Ising model on the maple-leaf lattice, with J₁, J₁′, J₁″, J₂, J₂′ and J₃

The infinite maple-leaf lattice consists of the integer points (x, y) with x + 3y not divisible by 7, with metric R² = x² + xy + y². Each site has a spin σ = ±1, and H = Σ J σᵢσⱼ, counting each pair once, with couplings labelled by symmetry class.

class | R² | example | pairs per site
1 | 1 | (1,0) to (2,0) | 1
1′ | 1 | (1,0) to (0,1) | 1
1″ | 1 | (0,1) to (1,1) | 1/2
2 | 3 | (−1,0) to (0,1) | 1
2′ | 3 | (2,0) to (0,1) | 1
3 | 4 | (1,0) to (3,0) | 1

Bound the ground-state energy per site, E₀, for (J₁, J₁′, J₁″, J₂, J₂′, J₃) = (3, 2, 1, −1, −1, 1), (3, 1, −1, −2, 2, 1), (20, 2, 9, 6, 8, 5), (20, 10, 19, 9, 5, 6) and (5, 4, 5, 1, 1, 1).

With spatial averages C = ⟨σᵢσⱼ⟩, the energy per site is E = J₁C₁ + J₁′C₁′ + (1/2)J₁″C₁″ + J₂C₂ + J₂′C₂′ + J₃C₃. An inequality that holds in every state of a small cluster can be averaged over all the cluster's symmetry images. That makes it a linear constraint on these moments in any configuration, periodic or not. Below, a, b, c, … are the values on a cluster's sites, in order, and brackets give the classes of their pairs. Each step adds a constraint that the last optimum violates, and minimizes E again. The steps were picked from a wider search, with the final certificate known.

For (3, 2, 1, −1, −1, 1), E = 3C₁ + 2C₁′ + (1/2)C₁″ − C₂ − C₂′ + C₃. Term by term, E ≥ −17/2 at the moments (C₁, C₁′, C₁″, C₂, C₂′, C₃) = (−1, −1, −1, 1, 1, −1).
On the straight row a (1,0), b (2,0), c (3,0) [ab in class 1; bc in 1′; ac in 3], ⟨(a+b+c)²⟩ = 3 + 2C₁ + 2C₁′ + 2C₃ ≥ 1, as the sum is odd, so L₁ = 1 + C₁ + C₁′ + C₃ ≥ 0. It was −2 at the last optimum; now linear programming gives E ≥ −13/2 at (−1, −1, −1, 1, 1, 1).
On the equilateral triangle a (1,0), b (0,1), c (1,1) [ac in 1; ab in 1′; bc in 1″], (a+b+c)² ≥ 1 gives L₂ = 1 + C₁ + C₁′ + C₁″ ≥ 0. It was −2; now E ≥ −11/2 at (−1, −1, 1, 1, 1, 1).
On (2,0), (0,1), (1,1) [ac in 1; bc in 1″; ab in 2′], (a−b+c)² ≥ 1 gives L₃ = 1 + C₁ − C₁″ − C₂′ ≥ 0. It was −2; now E ≥ −9/2 at (−1, 1, −1, 1, 1, −1).
On (1,0), (2,0), (0,1) [ab in 1; ac in 1′; bc in 2′], (a+b−c)² ≥ 1 gives L₄ = 1 + C₁ − C₁′ − C₂′ ≥ 0. It was −2; now E ≥ −25/6 at (−1/3, −1/3, −1/3, 1, 1, −1/3).
The certificate is E + 25/6 = L₁ + (7/6)L₂ + (2/3)L₃ + (1/6)L₄ + (1 − C₂) + (1/6)(1 − C₂′), in which no term is negative. From above, a search of periodic cells suggests σ = −1 only where x − y ≡ 0 mod 3 (18-site cell). Per cell 12 of 18, 12 of 18, 6 of 9, 0 of 18, 0 of 18 and 12 of 18 pairs are antiparallel, which matches the optimum, so E₀ = −25/6.
Relative to the ordering energy (a uniformly random configuration’s energy minus this one’s), 25/6, the gap went 104%, 56%, 32%, 8.0%, 0, and dropping one constraint reopens it to 32% (L₁), 56% (L₂), 32% (L₃) or 8.0% (L₄). For general couplings the multipliers are J₃ on L₁, (2J₁ + 2J₁′ + J₁″ − 4J₃)/6 on L₂, (J₁ + J₁′ − J₁″ − 2J₃)/3 on L₃, (2J₁ − 4J₁′ + J₁″ + 2J₃)/6 on L₄, −J₂ on (1 − C₂) and (2J₁′ + J₁″ + 2J₃ − 4J₁ − 6J₂′)/6 on (1 − C₂′). Varying J₂′ alone, the proof holds for J₂′ ≤ −5/6.

For (3, 1, −1, −2, 2, 1), E = 3C₁ + C₁′ − (1/2)C₁″ − 2C₂ + 2C₂′ + C₃. With L₁ to L₄, E ≥ −15/2 at (−1, −1, 1, 1, −1, 1).
On the sites of L₄, (a+b+c)² ≥ 1 gives L₅ = 1 + C₁ + C₁′ + C₂′ ≥ 0. It was −2, but (−1, 1, 1, 1, −1, −1) still reaches −15/2.
On (2,0), (0,1), (0,2) [bc in 1; ab in 2′; ac in 3], (a+b+c)² ≥ 1 gives L₆ = 1 + C₁ + C₂′ + C₃ ≥ 0. It was −2; now E ≥ −11/2 at (−1, 1, 1, 1, −1, 1).
On (1,0), (2,0), (1,1) [all pairs in class 1], (a+b+c)² ≥ 1 gives L₇ = 1 + 3C₁ ≥ 0. It was −2; now E ≥ −29/6 at (−1/3, −1/3, 1, 1, −1/3, −1/3).
On (0,1), (1,1), (0,3) [ab in 1″; bc in 2; ac in 3], (a−b+c)² ≥ 1 gives L₈ = 1 − C₁″ − C₂ + C₃ ≥ 0. It was −4/3; now E ≥ −9/2 at (−1/3, 1/3, 1/3, 1, −1, 1/3).
The certificate is E + 9/2 = L₅ + (1/2)L₆ + (1/2)L₇ + (1/2)L₈ + (3/2)(1 − C₂) + (1/2)(1 + C₂′). Take σ = −1 only where x − 4y ≡ 1, 2, 3, 4, 6, 8, 11, 12, 16 mod 21 (18-site cell). Per cell 12 of 18, 6 of 18, 3 of 9, 0 of 18, 18 of 18 and 6 of 18 pairs are antiparallel, which matches the optimum, so E₀ = −9/2.
Relative to the ordering energy, 9/2, the gap went 67%, 67%, 22%, 7.4%, 0, and dropping one constraint reopens it to 30% (L₅), 15% (L₆), 22% (L₇) or 7.4% (L₈). As C₁′ = 1/3 + L₅ − (1/3)L₇ − (1 + C₂′), any configuration within ε of E₀ has 1/3 − 2ε ≤ C₁′ ≤ 1/3 + ε.

For (20, 2, 9, 6, 8, 5), E = 20C₁ + 2C₁′ + (9/2)C₁″ + 6C₂ + 8C₂′ + 5C₃. With L₁ to L₈, E ≥ −137/6 at (−1/3, 1/3, −1, −1, −1, 1/3).
On the sites of L₈, (a+b+c)² ≥ 1 gives L₉ = 1 + C₁″ + C₂ + C₃ ≥ 0. It was −2/3; now E ≥ −119/6 at (−1/3, 1/3, −1/3, −1, −1, 1/3).
On the sites of L₃, (a+b+c)² ≥ 1 gives L₁₀ = 1 + C₁ + C₁″ + C₂′ ≥ 0. It was −2/3; now E ≥ −18 at (−1/3, 0, 0, −1, −2/3, 0).
On (1,−1), (−1,0), (0,1) [all pairs in class 2], (a+b+c)² ≥ 1 gives L₁₁ = 1 + 3C₂ ≥ 0. It was −2; now E ≥ −91/6 at (−1/3, −1/3, −1/3, −1/3, −1/3, −1/3).
On a (1,0), b (2,0), c (0,1), d (1,1), e (2,1), f (0,2), g (2,2), k (0,3), add these lines, whose means follow the arrows:
  2bd + ab + ad + cf → 5C₁
  ac + de + df + fk → 4C₁′
  2cd + be → 3C₁″
  dk + gk → 2C₂
  2bc + ae → 3C₂′
  bf + ck → 2C₃
  ce − bg → 0, in a further class 3′, with R² = 4
Over 2⁸ states the least sum is −5, so L₁₂ = 5 + 5C₁ + 4C₁′ + 3C₁″ + 2C₂ + 3C₂′ + 2C₃ ≥ 0. It was −4/3; now E ≥ −29/2 at (−1/3, 0, −1/3, −1/3, −1/3, −1/3).
The certificate is E + 29/2 = (15/4)L₆ + (11/3)L₇ + (1/4)L₉ + (11/4)L₁₀ + (19/12)L₁₁ + (1/2)L₁₂. Take σ = −1 only where 8x + 3y ≡ 1, 2, 3, 4, 10, 11, 17, 18, 19, 20, 22, 24, 26, 33, 34, 36, 37, 40, 41, 43, 44, 51, 53, 55 mod 56 (48-site cell). Per cell 32 of 48, 24 of 48, 16 of 24, 32 of 48, 32 of 48 and 32 of 48 pairs are antiparallel, which matches the optimum, so E₀ = −29/2.
Relative to the ordering energy, 29/2, the gap went 57%, 37%, 24%, 4.6%, 0, and dropping one constraint reopens it to 34% (L₆), 49% (L₇), 2.3% (L₉), 25% (L₁₀), 22% (L₁₁) or 4.6% (L₁₂). The simpler choice of σ = −1 only where x − 4y ≡ 1, 3, 6, 8, 11, 13, 15, 18, 23, 24, 25, 26, 31, 34 mod 35 (30-site cell) has moments (−1/3, −1/15, −1/15, −1/3, −3/5, −1/15), so the certificate's nonzero terms are L₉ = 8/15 and L₁₂ = 4/15, and it lies (1/4)·(8/15) + (1/2)·(4/15) = 4/15 above the lower bound.

For (20, 10, 19, 9, 5, 6), E = 20C₁ + 10C₁′ + (19/2)C₁″ + 9C₂ + 5C₂′ + 6C₃. With L₁ to L₁₂, E ≥ −317/18 at (−1/3, −1/3, −1/3, −1/3, 1/9, −1/3).
On a (2,0), b (0,1), c (1,1), d (2,1), e (3,1), f (0,2), g (2,2), k (0,3), add:
  2ac + bf + de → 4C₁
  cd + cf + dg + fk → 4C₁′
  ad + bc + eg → 3C₁″
  cg + ck + gk → 3C₂
  ab + ae → 2C₂′
  af + bk + ce → 3C₃
Over 2⁸ states the least sum is −5, so L₁₃ = 5 + 4C₁ + 4C₁′ + 3C₁″ + 3C₂ + 2C₂′ + 3C₃ ≥ 0. It was −4/9; now E ≥ −311/18 at (−1/3, −1/9, −5/9, −1/3, −1/9, −1/9).
The certificate is E + 311/18 = (7/3)L₂ + (53/18)L₇ + (17/12)L₉ + L₁₁ + (7/6)L₁₂ + (3/4)L₁₃. Take σ = −1 only where x − 11y ≡ 1, 2, 3, 4, 5, 9, 11, 12, 17, 19, 20, 22, 25, 27, 29, 37, 38, 41 mod 42 (36-site cell). Per cell 24 of 36, 20 of 36, 14 of 18, 24 of 36, 20 of 36 and 20 of 36 pairs are antiparallel, which matches the optimum, so E₀ = −311/18.
Relative to the ordering energy, 311/18, the gap went 1.9%, 0, and dropping one constraint reopens it to 14% (L₂), 22% (L₇), 1.3% (L₉), 12% (L₁₁) or 1.9% (L₁₃). Dropping just L₁₂ costs nothing. For general couplings the multipliers are (J₁′ + J₁″ − 2J₂′ − 2J₃)/3 on L₂, (6J₁ − 4J₁′ − J₁″ − 4J₂′ + 2J₃)/18 on L₇, (5J₁″ + 2J₂′ + 2J₃ − 10J₁′)/12 on L₉, (J₂ − J₃)/3 on L₁₁, (J₁″ + 4J₂′ − 2J₁′ − 2J₃)/6 on L₁₂ and (2J₁′ − J₁″ − 2J₂′ + 2J₃)/4 on L₁₃. Varying J₁′ alone, the proof holds for 17/2 ≤ J₁′ ≤ 117/10.

For (5, 4, 5, 1, 1, 1), E = 5C₁ + 4C₁′ + (5/2)C₁″ + C₂ + C₂′ + C₃. With L₁ to L₁₃, E ≥ −14/3 at (−1/3, −2/3, 0, −1/3, 0, 0).
On (1,0), (−1,1), (0,1) [ac, bc in 1′; ab in 2], (a+b+c)² ≥ 1 gives L₁₄ = 1 + 2C₁′ + C₂ ≥ 0. It was −2/3; now E ≥ −53/12 at (−1/3, −1/2, −1/6, 0, −1/6, −1/6).
The certificate is E + 53/12 = (3/8)L₁ + (25/16)L₂ + (1/16)L₅ + (23/48)L₇ + (5/16)L₁₂ + (3/8)L₁₄. Take σ = −1 only where 8x + 3y ≡ 1, 2, 4, 6, 8, 10, 11, 17, 18, 20, 22, 24, 26, 27, 31, 33, 37, 40, 41, 43, 44, 47, 51, 53 mod 56 (48-site cell). Per cell 32 of 48, 36 of 48, 14 of 24, 24 of 48, 28 of 48 and 28 of 48 pairs are antiparallel, which matches the optimum, so E₀ = −53/12.
Relative to the ordering energy, 53/12, the gap went 5.7%, 0, and dropping one constraint reopens it to 5.7% (L₁), 47% (L₂), 1.9% (L₅), 14% (L₇), 1.9% (L₁₂) or 5.7% (L₁₄). As C₁″ = −1/6 − (1/4)L₁ + (5/8)L₂ − (3/8)L₅ − (5/24)L₇ + (1/8)L₁₂ − (1/4)L₁₄, any configuration within ε of E₀ has −1/6 − 6ε ≤ C₁″ ≤ −1/6 + (2/5)ε.

The searches whose results were kept took 0.6 s.